When does the tail 1/r¹² outside a hard core first bind in two dimensions, |m| = 1? Pointwise and averaged bounds

Take H = −∇² − g v(r) (ħ = 1, mass ½) in the continuum in two dimensions, with v(r) = 1/r¹² outside a hard core at r = 1, where the wavefunction vanishes. Bound states with |m| = 1 appear at g = g₁, g₂, …. Write the radial function at zero energy as f/r, and bound g₁ by iterating from f₀ = 1 − 1/r². Compare the start 1 − 1/r⁴, and the case of |m| = 2.

Bounds are rounded outwards (lower ones down, upper ones up), and Temple's parameter ρ is rounded down. Errors and gaps come from the printed numbers.

Let h = Gf be the bounded solution of −h″ + h′/r = v f with h(1) = 0. G has a positive kernel and eigenvalues 1/gⱼ, so g₁ lies between the extremes of f/Gf for any positive f (Collatz–Wielandt). Put fₙ₊₁ = Gfₙ.

v f₀ = 1/r¹² − 1/r¹⁴
f₁ = 1/420 − 1/(120r¹⁰) + 1/(168r¹²)
f₀/f₁ has an interior minimum just above 160 at r ≈ 1.06, and has its maximum 1/(1/420) = 420 at r = ∞.
v f₁ = 1/(420r¹²) − 1/(120r²²) + 1/(168r²⁴)
f₂ = 3/246400 − 1/(50400r¹⁰) + 1/(52800r²⁰) − 1/(88704r²²)
f₁/f₂ has its minimum, from the slopes, (1/84)/(1/14784) = 176 at r = 1, and has its maximum (1/420)/(3/246400) = 1760/9 ≈ 195.56 at r = ∞. Indeed f₁ − 176f₂ = (1 − z²)³(3 + 9z² + 18z⁴ + 30z⁶ + 45z⁸ + 2z¹⁰ − 24z¹² − 33z¹⁴ − 25z¹⁶)/12600 ≥ 0, with z = 1/r. Then f₃ and f₄ are found in the same way, but not written out.

G is symmetric, so aᵢ₊ⱼ = ∫₁^∞ v fᵢ fⱼ dr/r depends only on i + j, and each aₖ/aₖ₊₁ is a Rayleigh quotient above g₁.
a₀ = 1/12 − 1/7 + 1/16 = 1/336 ≈ 0.002976190
a₁ = 1/5040 − 1/5880 − 1/2640 + 1/1680 − 1/4368 = 1/63063 ≈ 0.00001585716, a₀/a₁ = 3003/16 = 187.6875
a₂ = 131/1520031744 ≈ 8.618241×10⁻⁸, a₁/a₂ = 313344/1703 ≈ 183.9953
a₃ = 241/512757374976 ≈ 4.700079×10⁻¹⁰, a₂/a₃ = 132572/723 ≈ 183.3638
a₄ ≈ 2.564998×10⁻¹², a₃/a₄ = 1184274/6463 ≈ 183.2391

Temple's inequality needs a number ρ ≤ g₂. Here Tr G = ∫₁^∞ r v (1 − 1/r²) dr/2 = 1/120 ≈ 0.0083333, so g₁ ≤ a₁/a₂ ≤ 184 gives g₂ ≥ 1/(1/120 − 1/184) ≥ 345. With ρ = 345, g₁ ≥ (ρaₖ₊₁ − aₖ)/(ρaₖ₊₂ − aₖ₊₁) if the numerator is positive, and k = 0 gives about 0.00249453/0.0000138758. The row for fₙ gives the extremes of fₙ₋₁/fₙ, and then Temple's lower and Rayleigh's upper bound from the unrounded moments up to a₂ₙ, each pair with its relative gap.

iterate | least ratio | greatest | gap/g₁ | Temple | Rayleigh | gap/g₁
f₁ | 160 | 420 | 142% | 179.7 | 184.00 | 2.3%
f₂ | 176.0 | 196 | 11% | 183.09 | 183.240 | 0.082%
f₃ | 181.3 | 185.3 | 2.2% | 183.2013 | 183.2076 | 0.0034%
f₄ | 182.76 | 183.61 | 0.46% | 183.20585 | 183.206144 | 0.00016%

A validated node count gives 183.2060732 < g₁ < 183.2060733, and g₂ ≈ 849.6. Measured from the middle of that interval, the last step divided the least ratio's error by 4.3 and Rayleigh's by 22. Knowing g₂ ≥ 849 would raise Temple's bound at f₂ to 183.2047, and cut its error from 0.063% to 0.00075%.

Starting instead from f₀ = 1 − 1/r⁴:
v f₀ = 1/r¹² − 1/r¹⁶
f₁ = 13/3360 − 1/(120r¹⁰) + 1/(224r¹⁴)
f₀/f₁ has an interior minimum just above 173 at r ≈ 1.10, and has its maximum 1/(13/3360) = 3360/13 ≈ 258.46 at r = ∞.
v f₁ = 13/(3360r¹²) − 1/(120r²²) + 1/(224r²⁶)
f₂ = 337/16473600 − 13/(403200r¹⁰) + 1/(52800r²⁰) − 1/(139776r²⁴)
f₁/f₂ has an interior minimum just above 180.5 at r ≈ 1.04, and has its maximum (13/3360)/(337/16473600) = 446160/2359 ≈ 189.13 at r = ∞.
a₀ = 1/12 − 1/8 + 1/20 = 1/120 ≈ 0.008333333
a₁ = 13/40320 − 13/53760 − 1/2640 + 43/87360 − 1/6720 = 149/3294720 ≈ 0.00004522387, a₀/a₁ = 27456/149 ≈ 184.2685
a₂ = 1/4055040 ≈ 2.466067×10⁻⁷, a₁/a₂ = 2384/13 ≈ 183.3846
So a₁/a₂ gives g₁ ≤ 183.39, an error of 0.10% instead of 0.43%, and f₁/f₂ lies between 180.5 and 189.2, a gap of 4.7% instead of 11%.

For |m| = 2, the radial function is f/r², −h″ + 3h′/r = v f with h(1) = 0, and aᵢ₊ⱼ = ∫₁^∞ v fᵢ fⱼ dr/r³. From f₀ = 1 − 1/r²:
v f₀ = 1/r¹² − 1/r¹⁴
f₁ = 13/6720 − 1/(140r¹⁰) + 1/(192r¹²)
f₀/f₁ has an interior minimum just above 205 at r ≈ 1.07, and has its maximum 1/(13/6720) = 6720/13 ≈ 516.92 at r = ∞.
v f₁ = 13/(6720r¹²) − 1/(140r²²) + 1/(192r²⁴)
f₂ = 541/67267200 − 13/(940800r¹⁰) + 1/(67200r²⁰) − 1/(109824r²²)
f₁/f₂ has an interior minimum just above 218.3 at r ≈ 1.01, and has its maximum (13/6720)/(541/67267200) = 130130/541 ≈ 240.54 at r = ∞.
a₀ = 1/14 − 1/8 + 1/18 = 1/504 ≈ 0.001984127
a₁ = 13/94080 − 13/107520 − 1/3360 + 83/174720 − 1/5376 = 17/1956864 ≈ 8.687369×10⁻⁶, a₀/a₁ = 11648/51 ≈ 228.3922
a₂ = 59/1531547136 ≈ 3.852314×10⁻⁸, a₁/a₂ = 345933/1534 ≈ 225.5104
a₃ ≈ 1.7123203×10⁻¹⁰, a₂/a₃ ≈ 224.9762
a₄ ≈ 7.6149965×10⁻¹³, a₃/a₄ ≈ 224.8616
Tr G = 1/140 ≈ 0.0071429 and g₁ ≤ a₁/a₂ ≤ 225.6 allow ρ = 368. Temple's quotient at f₂ is about (2.44902×10⁻⁸)/(1.09000×10⁻¹⁰), so the moments give 224.68 ≤ g₁ ≤ 224.862, while f₁/f₂ lies between 218.3 and 241. These gaps are 0.081% and 10% of the node count's g₁ ≈ 224.8.